The As–P spin correlation in AsP from density matrices under an energy cap

AsP has a bond of 2.00 Å, with z pointing from As to P. Ĥ is the Coulomb Hamiltonian of 10 electrons (38 more are frozen) in 8 orbitals: 10σ² 11σ² 12σ² 5π⁴ of Hartree–Fock (RHF) in cc-pVTZ, and the 3 virtual combinations closest to the STO-3G space. Its rounded integrals define a finite-basis problem, not the continuum one. Energies are in mEh, with totals counted from E(RHF) = −2574.988 Eh. The Fock levels are 10σ −879 (52% on As), 11σ −607 (51% on P), 12σ −392 (51% on As), 5π −355 (51% on As), 6π 94 (51% on P) and 13σ 406 (52% on P). Percentages are uncertified weights of orbitals on atoms and, below, of vectors in excitations i → a of the RHF determinant (only the largest are listed).

ψ is the lowest of 328 ¹A₁ states (in C₂v), and A is the As–P spin correlation, the scalar product of the valence spins on the two atoms. Operators are projected on these states. Atomic orbitals are the valence STO-3G functions, projected on the active orbitals and Löwdin-orthogonalized. Enclose ⟨A⟩ in ψ by semidefinite programs over the 352 elements of the one- and two-electron density matrices, given the electron number N, the spin S and an upper bound U on the energy. Bounds are rounded outwards. Widths are taken from the printed bounds; other table entries, intermediate steps and diagnostics use unrounded values.

On the ¹A₁ states, verified factorizations give A₋ = −3.75 ≤ A ≤ A₊ = 0. Every state has ⟨O†O⟩ ≥ 0 for O ~ aa (D), a†a† (Q) and a†a (G), and ⟨O†O + OO†⟩ ≥ 0 for aaa (T1) and a†aa (T2). For O ~ a†a that keep its spin and spatial symmetry, the eigenstate ψ also obeys 8 Brillouin equations ⟨[Ĥ, O]⟩ = 0 (B) and, being the lowest, stability, ⟨[O†, [Ĥ, O]]⟩ ≥ 0 (St). So ⟨A⟩ lies between the extremes of A over all density matrices that pass these tests and have ⟨Ĥ⟩ ≤ U; no gap is needed. With U = −87.98, from full CI, verified dual solutions give these intervals, whose widths are in units of 0.372, the distance from RHF's −1.124 to the uncertified true −1.496:
conditions | largest block | seconds | energy ≥ | ⟨A⟩ | width
D and occupations ≤ 2 | 16 | 0.20 | −3665 | [−10.94, 7.51] | 50
DQ | 16 | 0.22 | −486 | [−2.92, 0.17] | 8.3
DQG | 24 | 0.50 | −96.2 | [−1.85, −1.22] | 1.7
DQG + B | 24 | 0.63 | −96.2 | [−1.85, −1.22] | 1.7
DQG + T1 + T2 | 160 | 10 | −88.69 | [−1.60, −1.41] | 0.51
DQG + T1 + T2 + B | 160 | 8.9 | −88.69 | [−1.60, −1.41] | 0.51

B removes under 3% of the DQG width. It cannot raise the energy bound, since the relaxed set is closed under orbital rotations. T1 and T2 take the distance from that bound to U from 8.22 to 0.71, for which a square-root law predicts a width of 0.63×√(0.71/8.22) ≈ 0.19; it is 0.19. Keeping occupations between 0 and 2, DQG + B gives [−1.86, −1.20] without D, [−2.41, −0.93] without Q and [−2.91, 0.17] without G.

On states of this N and S, with the squares O†O sorted by O's spin, the DQG certificates read, with rounded multipliers, A + 1.85 ⪰ 0.0188(U − Ĥ) + squares, whose mean in ψ includes 36% from singlet Q, 33% from triplet G and 28% from singlet G; and −1.22 − A ⪰ 0.0222(U − Ĥ) + squares, whose mean in ψ includes 29% from triplet G, 25% from singlet G and 24% from triplet Q. DQG's extreme one-electron density matrices (uncertified) differ most in:
element | at the minimum | in ψ | at the maximum
5π (one orbital) | 1.858 | 1.924 | 1.935
6π (one orbital) | 0.154 | 0.083 | 0.077
13σ | 0.046 | 0.029 | 0.032
12σ | 1.964 | 1.977 | 1.971
The minimum has |⟨[Ĥ, O]⟩| = 2.9 for the rotation of 12σ into 13σ, and a violated doublet T2 condition, led by a†(11σ) a(13σ) a(12σ). The maximum has |⟨[Ĥ, O]⟩| = 4.9 for the rotation of 10σ into 12σ, and a violated doublet T2 condition, led by a†(6π) a(5π) a(13σ).

Looser caps give these intervals, beside the extremes over genuine states under the same cap:
cap U | all ¹A₁ states (uncertified) | DQG | DQG + B | DQG + B + St
none | – | [−4.51, A₊] | [−4.50, A₊] | [−4.50, A₊]
0 (RHF) | [−2.56, −0.65] | [−2.65, −0.58] | [−2.65, −0.58] | [−2.65, −0.58]
−80.3 (CISD) | [−1.81, −1.20] | [−1.98, −1.08] | [−1.98, −1.09] | [−1.98, −1.09]
−87.98 (full CI) | [−1.503, −1.489] | [−1.85, −1.22] | [−1.85, −1.22] | [−1.85, −1.22]

The RHF value, −1.124, is first excluded by DQG, and DQG + T1 + T2 proves that correlation in this space lowers ⟨A⟩ by 0.28 to 0.48. ⟨A⟩ is negative, as DQG is the first to prove.